Anticommutation bounds for Ising bonds with mixed axes in a field on a wheel of 12 with spokes to alternate sites

With Pauli matrices X, Y, Z on 13 sites, H is the sum of
−XᵢXⱼ on i–j = 1–2, 2–3, 3–4, 5–13, 7–8, 8–9, 9–10, 11–13
−3ZᵢZⱼ on i–j = 1–12, 1–13, 3–13, 4–5, 5–6, 6–7, 7–13, 9–13, 10–11, 11–12
−Zᵢ on every site
Bound its lowest eigenvalue E₀.

Bounds, including those on the stars' eigenvalues, are rounded outwards (lower ones down, upper ones up). Percentages come from the printed bounds.

The 31 terms alone give E₀ ≥ −21×1 − 10×3 = −51. If strings P anticommute in pairs, (Σ cP)² = Σ c². Split H into such groups, and add up their minima:
  −X₁X₂ − 3Z₁Z₁₂ ≥ −√10
  −X₂X₃ − 3Z₃Z₁₃ ≥ −√10
  −X₃X₄ − 3Z₄Z₅ ≥ −√10
  −X₅X₁₃ − 3Z₅Z₆ ≥ −√10
  −X₇X₈ − 3Z₆Z₇ ≥ −√10
  −X₈X₉ − 3Z₉Z₁₃ ≥ −√10
  −X₉X₁₀ − 3Z₁₀Z₁₁ ≥ −√10
  −X₁₁X₁₃ − 3Z₁₁Z₁₂ ≥ −√10
  the 15 terms left, one by one, ≥ −19
So E₀ ≥ −8×√10 − 2×3 − 13×1 ≥ −44.299.

Halving some terms between two groups does better:
  −0.5X₁X₂ − 3Z₁Z₁₂ ≥ −√9.25
  −0.5X₁X₂ − Z₁ ≥ −√1.25
  −0.5X₂X₃ − 3Z₃Z₁₃ ≥ −√9.25
  −0.5X₂X₃ − Z₂ ≥ −√1.25
  −0.5X₃X₄ − Z₃ ≥ −√1.25
  −0.5X₃X₄ − Z₄ ≥ −√1.25
  −0.5X₅X₁₃ − 3Z₄Z₅ ≥ −√9.25
  −0.5X₅X₁₃ − 3Z₅Z₆ ≥ −√9.25
  −0.5X₇X₈ − 3Z₆Z₇ ≥ −√9.25
  −0.5X₇X₈ − 3Z₇Z₁₃ ≥ −√9.25
  −0.5X₈X₉ − 3Z₉Z₁₃ ≥ −√9.25
  −0.5X₈X₉ − Z₉ ≥ −√1.25
  −0.5X₉X₁₀ − 3Z₁₀Z₁₁ ≥ −√9.25
  −0.5X₉X₁₀ − Z₁₀ ≥ −√1.25
  −0.5X₁₁X₁₃ − 3Z₁Z₁₃ ≥ −√9.25
  −0.5X₁₁X₁₃ − 3Z₁₁Z₁₂ ≥ −√9.25
  the 7 terms left, one by one, ≥ −7
So E₀ ≥ −10×√9.25 − 6×√1.25 − 7×1 ≥ −44.123.

Or split H into stars, each with the field on a site and half of each of its bonds. Their lowest eigenvalues are at least −4.032 for {1,5,7,11}, −1.415 for {2,8}, −2.693 for {3,9}, −2.55 for {4,10}, −4 for {6,12} and −7.072 for {13}, so E₀ ≥ −44.516.

From above, take a stabilizer state with Z₁ = Z₂ = Z₃ = Z₄ = Z₅ = Z₆ = Z₇ = Z₈ = Z₉ = Z₁₀ = Z₁₁ = Z₁₂ = Z₁₃ = +1. Then Z₁Z₁₂ = Z₁·Z₁₂ = +1, Z₁Z₁₃ = Z₁·Z₁₃ = +1, Z₃Z₁₃ = Z₃·Z₁₃ = +1, Z₄Z₅ = Z₄·Z₅ = +1, Z₅Z₆ = Z₅·Z₆ = +1, Z₆Z₇ = Z₆·Z₇ = +1, Z₇Z₁₃ = Z₇·Z₁₃ = +1, Z₉Z₁₃ = Z₉·Z₁₃ = +1, Z₁₀Z₁₁ = Z₁₀·Z₁₁ = +1 and Z₁₁Z₁₂ = Z₁₁·Z₁₂ = +1. The other 8 terms average 0, as each anticommutes with one of these (X₁X₂ with Z₁, X₂X₃ with Z₂, X₃X₄ with Z₃, X₅X₁₃ with Z₅, X₇X₈ with Z₇, X₈X₉ with Z₈, X₉X₁₀ with Z₉, X₁₁X₁₃ with Z₁₁). So E₀ ≤ −10×3 − 13×1 = −43.

A Lanczos vector on 8192 states certifies E₀ ≤ −43.50142. Relative to that upper bound, the groups are 1.4% off, the stars 2.3% and the stabilizer state 1.2%. A moment bound minimizes ⟨H⟩ requiring only ⟨O†O⟩ ≥ 0, for O in the span of 1 and:
  the 39 single Paulis (65 moments after symmetry): E₀ ≥ −44.855, 3.1% off
  the 31 terms, knowing only which anticommute (Lovász): E₀ ≥ −43.785, 0.65% off
  the terms, with their true products (210 moments): E₀ ≥ −43.698, 0.45% off
  + all strings on a site or bond (593 moments, 0.4 s): E₀ ≥ −43.5015, <0.001% off
  + products of touching terms (1013 moments, 1 s): E₀ ≥ −43.5015, <0.001% off

Uncertified means of each type of term:
term | Lovász | last relaxation | a ground state
XX | 0.194 | 0.126 | 0.126
ZZ | 0.981 | 0.988 | 0.988
Z | 0.983 | 0.989 | 0.989